12 + 4 unequal charges on the sphere S² with the Coulomb repulsion 1/r

16 classical particles lie on the unit sphere in ℝ³: 12 of kind A with charge q = 1 and 4 of kind B with charge q = 4. A pair at chord distance r has the energy qq′ times 1/r. Enclose the lowest total energy E₀.

Bounds are rounded outwards (lower ones down, upper ones up). Unless stated otherwise, gaps come from the printed bounds.

With t = x·y = 1 − r²/2, two unit charges have f(t) = 1/(2 − 2t)^(1/2). The zonal polynomials of S² are P₁ = t, P₂ = (3t² − 1)/2, P₃ = (5t³ − 3t)/2, P₄ = (35t⁴ − 30t² + 3)/8, … By the addition theorem, Σ_ij z_i z_j P_k(t_ij) ≥ 0 for any weights z.

First take z = q. Then any h = Σ c_k P_k ≤ f with c₁, c₂, … ≥ 0 gives E₀ ≥ [784c₀ − 76h(1)]/2, as Σq = 28 and Σq² = 76. That is the Delsarte–Yudin problem for M = 196/19 ≈ 10.316 equal particles. If their low multipoles vanished, a particle's partners would have Σ t^j = M⟨t^j⟩ − 1, with the uniform average ⟨t^j⟩, that is −1, 2.4386, −1, 1.0632, −1, … The best h of degree m touches f at the nodes t of their Gauss or Radau rule, with weights w, and proves 38 Σ w f. The table uses the unrounded t and w.
m | t (w) | f(t) | lower bound
1 | −0.107 (9.32) | 0.6720 | 237.8
2 | −1 (2.23), 0.173 (7.09) | 0.5000, 0.7776 | 251.7
3 | −0.661 (4.19), 0.345 (5.13) | 0.5486, 0.8734 | 257.52
4 | −1 (0.65), −0.532 (3.97), 0.376 (4.69) | 0.5000, 0.5713, 0.8951 | 258.21

A single h touches f at the same t for all pairs, whatever their charges. Instead give pairs of the kinds a and b their own h_ab = c_ab + Σ G_k[a, b] P_k ≤ f. If the matrices G_k are positive semidefinite, each multipole term T_k = ½ Σ_ij q_i q_j G_k[a_i, a_j] P_k(t_ij) is nonnegative, and E is a constant plus Σ_pairs qq′(f − h_ab) + Σ T_k. A certificate of degree 4, checked in interval arithmetic, is
h_AA = 0.85223 + 0.6121 P₁ + 0.3998 P₂ + 0.2361 P₃ + 0.0961 P₄
h_AB = 0.82751 + 0.5138 P₁ + 0.2682 P₂ + 0.1083 P₃ + 0.0248 P₄
h_BB = 0.79458 + 0.4313 P₁ + 0.18 P₂ + 0.0497 P₃ + 0.0064 P₄
The G_k pass an exact positivity test, with determinants 8.3×10⁻⁶, 3.3×10⁻⁵, 5.3×10⁻⁶, 0. The constant is qq′c_ab for each pair, less ½q² Σ_k G_k[a, a] for each particle:
E₀ ≥ 66 × 0.85223 + 192 × 0.82751 + 96 × 0.79458 − 6 × 1.3441 − 32 × 0.6674 = 261.98738.

Semidefinite programs give the best certificates. The middle columns are the dual optimum's nearest shell with at least 0.05 partners, as t (partners), and are uncertified.
degree | A around A | A around B | B around B | lower bound | seconds
1 | 0.023 (11) | −0.093 (12) | −0.223 (3) | 238.4 | 0.06
2 | 0.357 (9.17) | 0.189 (8.3) | −0.018 (2.67) | 253.0 | 0.07
4 | 0.674 (4.6) | 0.389 (6.05) | 0.056 (2.09) | 261.99 | 0.1
5 | 0.714 (3.39) | 0.419 (6.49) | 0.019 (1.77) | 262.777 | 0.1
6 | 0.722 (2.87) | 0.454 (6.27) | 0.084 (1.08) | 263.219 | 0.2
10 | 0.721 (2.51) | 0.472 (6.42) | 0.111 (0.47) | 263.371 | 0.3
18 | 0.721 (2.51) | 0.472 (6.38) | 0.115 (0.49) | 263.375 | 0.5

The best of 800 numerical descents (point group D2d) has its nearest pairs in these ranges (up to four in a row).
pairs | t (partners) | energy of all such pairs
A around A | 0.75 to 0.73 (2), 0.64 (0.67), 0.2 (1.33), −0.03 to −0.04 (1.67) | 52.861
A around B | 0.5 (4), 0.41 (2), −0.01 (1), −0.18 (2) | 150.777
B around B | 0.05 (1), −0.53 (2) | 59.877
So 263.375 ≤ E₀ ≤ 263.515. Relative to the correlation energy (the 90.49 saved over random positions), the gap is 5.9% with a single h of degree 4, and with matrices 28% at degree 1, 12% at 2, 1.7% at 4, 0.82% at 5, 0.33% at 6, 0.16% at 10 and 0.15% at 18.

From unrounded values, the last gap comes from f − h on AB pairs (29%), f − h on AA pairs (24%), T₄ (12%), f − h on BB pairs (11%) and other terms, each no larger (24% in all). In the degree-18 certificate, the top eigenvectors of G₁, G₂, …, times the charges, weight a B 3.21, 2.45, 1.57, 0.64, −0.29, −1.16, −1.55 times as much as an A, against the charge ratio 4.